The transverse-field Ising model on a polyhedron of 8 triangles and 10 quadrilaterals, at Γ = 4

With Pauli matrices on 16 sites, H = C − Γ Σ Xᵢ and C = Σ J ZᵢZⱼ over 32 bonds:
J = 1 on the path 1–2–…–16, 1–4, 1–9, 2–8, 3–7, 5–7, 5–9, 5–12, 6–13, 6–14, 7–16, 8–10, 8–16, 9–12, 10–15, 11–13, 11–15, 14–16
Bound the lowest energy E₀.

Bounds are rounded outwards (lower ones down, upper ones up), and the values g(b) are rounded down before they are summed. Errors come from the printed bounds.

C is least, −16, in 164 configurations, such as {1,3,5,8,11,14} down, which frustrates 6–7, 6–13, 7–16, 9–10, 9–12, 10–15, 12–13, 15–16. So −16 − 16×4 = −80 ≤ E₀ ≤ −64, the energy with every X = 1. Give each site half of its bonds' energy, of size at most ½Σ|J|. Xᵢ anticommutes with that, so E₀ ≥ −4×√(4² + 1.5²) − 8×√(4² + 2²) − 4×√(4² + 2.5²) ≥ −71.734.

No off-diagonal element is positive, so E₀ ≥ min Hψ/ψ over configurations, for any ψ > 0 (Barta). Take ψ = r^(C/2) with r = 0.8945. If flipping site i raises C by 2bᵢ, then Hψ/ψ = Σ g(bᵢ) with g(b) = −b/2 − 4×0.8945ᵇ, which is at least −4.791 at b = 5, −4.561 at 4, −4.363 at 3, −4.201 at 2, −4.078 at 1, −4 at 0, −3.972 at −1, −4 at −2, −4.089 at −3, −4.248 at −4, −4.485 at −5. The worst configuration at 8 of the 23 values of C:
C | configurations | down spins of the worst | Hψ/ψ
−16 | 164 | {1,3,5,8,11,14} | 2g(5) + 2g(4) + 4g(3) + 2g(1) + 6g(0) ≥ −68.312
−14 | 184 | {2,4,7,10,12,14} | g(5) + 3g(4) + 3g(3) + 3g(1) + 5g(0) + g(−1) ≥ −67.769
−12 | 684 | {1,3,5,6,8,11} | g(5) + g(4) + 6g(3) + g(2) + g(1) + 3g(0) + 3g(−2) ≥ −67.809
−2 | 8912 | {1,3,5,11,13} | g(5) + 3g(3) + 3g(2) + g(1) + g(0) + 2g(−1) + 3g(−2) + g(−4) + g(−5) ≥ −67.238
0 | 9650 | {1,3,5,8} | 2g(5) + 4g(3) + 2g(1) + 4g(−2) + 4g(−4) ≥ −68.182
6 | 4880 | {1,3,5,6} | 4g(3) + g(2) + 2g(1) + g(−1) + 3g(−2) + 4g(−4) + g(−5) ≥ −67.258
14 | 496 | {9,11} | g(5) + g(4) + 2g(0) + g(−1) + 2g(−2) + 5g(−3) + 3g(−4) + g(−5) ≥ −66.998
32 | 2 | {} | 4g(−3) + 8g(−4) + 4g(−5) ≥ −68.28
The other 15 values of C give at least −68.014, so Barta's bound is E₀ ≥ −68.312.

The eigenvector certifies −65.88261 ≤ E₀ ≤ −65.88260. It has mean X ≈ 0.97, and weight ≈ 0.017 on the 164 minima of C. Optimized Barta and Rayleigh bounds, with sizes counted after symmetry, and errors from that upper end relative to the 1.8826 that it gains below −64:
  log ψ ∝ C (1 parameter): −68.305 (129%) and −65.859 (1.3%)
  a weight per bond (6 parameters, 0.1 s): −67.851 (105%) and −65.862 (1.1%)
  + ZᵢZⱼ at distance 2 (16 parameters, 0.5 s): −66.180 (16%) and −65.88196 (0.034%)
  + all ZᵢZⱼ (23 parameters, 0.6 s): −66.030 (7.8%) and −65.88250 (<0.01%)
  + any function of each bᵢ (31 parameters, 0.8 s): −65.920 (2.0%) and −65.88259 (<0.01%)
Minimizing ⟨H⟩ subject only to ⟨O†O⟩ ≥ 0 needs no enumeration. It gives −65.927 (2.4%; 73 moments) with O spanned by 1 and single Paulis, −65.927 (2.4%; 192 moments) with bond ZZ too and −65.8837 (0.058%; 1513 moments, 4 s) with all bond strings.

The two simple lower bounds at other fields, each retuned, with wC shared out among the sites and the rest bounded by C's minimum:
Γ | w | anticommutation ≥ | r | Barta ≥ | E₀ ≤
0.25 | 0.05 | −19.52 | 0.545 | −18.01 | −17.35
1 | 0.3 | −29.92 | 0.7293 | −25.99 | −23.48
3 | 0.85 | −57.73 | 0.8671 | −53.36 | −50.49
10 | 1 | −163.27 | 0.9532 | −161.96 | −160.77